Quenched free energy of a disordered three-state Potts ladder

Each site of an infinite two-leg ladder has one of three colours. A step adds a rung, with weight u if its colours agree or v if not, times x for each leg along which the colour repeats. Steps are independently of type A with (u, v) = (4, 1), B with (u, v) = (1, 4) or C with (u, v) = (1, 1), with probabilities 1/2, 1/4 and 1/4, and x = 2 throughout. Bound γ = lim ⟨ln Z⟩/N = −βf per step.

Bounds are rounded outwards (lower ones down, upper ones up), as are the least and greatest ratios below. Gaps come from the printed numbers.

The state is the last rung, alike or unlike. From the old state (row) to the new (column), the transfer matrices are A = [24 10; 20 11], B = [6 40; 5 44] and C = [6 10; 5 11].

By Jensen, averaging Z itself bounds γ from above: (1/2)A + (1/4)B + (1/4)C = [60 70; 50 77]/4 has the characteristic polynomial 4λ² − 137λ + 280 and top eigenvalue (137 + √14289)/8 ≈ 32.0671, so γ ≤ 3.4679. Multiplying each type's matrix by some c > 0 only adds ⟨ln c⟩ to γ, but can improve this annealed bound (Morita). Annealing shifts the types' frequencies to 0.5063, 0.3692 and 0.1245, and c = (3, 2, 6) counters that. It gives [48 50; 40 55], with eigenvalue (103 + √8049)/2 ≈ 96.3581, and subtracting (1/2) ln 3 + (1/4) ln 2 + (1/4) ln 6 leaves γ ≤ 3.3976. Such weights on runs of 2 and 3 steps give 3.3972937 and 3.3972934. From below, ln Z is convex in the entries' logarithms, so each entry may be replaced by its geometric mean: [12 14.14214; 10 15.55635] has eigenvalue 25.8025, and γ ≥ 3.2504.

End the product of matrices with the column e = (1, 1), which doesn't change γ. A step M after the k steps W multiplies Z by a weighted mean of the ratios of WMe's components to We's, whatever came earlier. So the mean logarithms of the least and greatest ratio bound γ.
k = 0: Ae = (34, 31): 31 to 34; Be = (46, 49): 46 to 49; Ce = (16, 16): 16. So (1/2) ln 31 + (1/4) ln 46 + (1/4) ln 16 ≤ γ ≤ (1/2) ln 34 + (1/4) ln 49 + (1/4) ln 16, or 3.367 ≤ γ ≤ 3.430.
k = 1: AAe = (1126, 1021): 1021/31 to 563/17; ABe = (1594, 1459): 797/17 to 1459/31; ACe = (544, 496): 16; BAe = (1444, 1534): 1534/49 to 722/23; BBe = (2236, 2386): 1118/23 to 2386/49; BCe = (736, 784): 16; CAe = (514, 511): 511/16 to 257/8; CBe = (766, 769): 383/8 to 769/16; CCe = (256, 256): 16. So 3.3957 ≤ γ ≤ 3.3991.
k = 2: AAAe = (37234, 33751): 33.056 to 33.068; AABe = (52846, 47929): 46.932 to 46.944; AACe = (18016, 16336): 16; ABAe = (49996, 45754): 31.359 to 31.366; ABBe = (77524, 70966): 48.634 to 48.641; ABCe = (25504, 23344): 16; ACAe = (17446, 15901): 32.058 to 32.070; ACBe = (26074, 23779): 47.930 to 47.942; ACCe = (8704, 7936): 16; BAAe = (47596, 50554): 32.955 to 32.962; BABe = (67924, 72166): 47.038 to 47.045; BACe = (23104, 24544): 16; BBAe = (70024, 74716): 31.314 to 31.317; BBBe = (108856, 116164): 48.683 to 48.686; BBCe = (35776, 38176): 16; BCAe = (23524, 25054): 31.956 to 31.962; BCBe = (35356, 37666): 48.038 to 48.044; BCCe = (11776, 12544): 16; CAAe = (16966, 16861): 32.996 to 33.008; CABe = (24154, 24019): 46.992 to 47.004; CACe = (8224, 8176): 16; CBAe = (24004, 24094): 31.331 to 31.337; CBBe = (37276, 37426): 48.663 to 48.669; CBCe = (12256, 12304): 16; CCAe = (8194, 8191): 31.996 to 32.008; CCBe = (12286, 12289): 47.992 to 48.004; CCCe = (4096, 4096): 16. The unrounded ratios give 3.39720 ≤ γ ≤ 3.39739.

Gaps are relative to the plain annealed bound's excess over the last row's midpoint, 0.0706.
k | sequences | γ ≥ | γ ≤ | gap | time
2 | 27 | 3.39720 | 3.39739 | 0.27% | <0.01 s
3 | 81 | 3.3972888 | 3.3972982 | 0.013% | <0.01 s
4 | 243 | 3.39729308 | 3.39729358 | 0.00071% | <0.01 s
5 | 729 | 3.397293305 | 3.397293332 | 3.8×10⁻⁵% | <0.01 s

The periodic chain ABCA grows at 3.3956 per step, below γ. Long pure stretches, with eigenvalues (35 + √969)/2, 25 + √561 and 16, give 3.4137, above γ.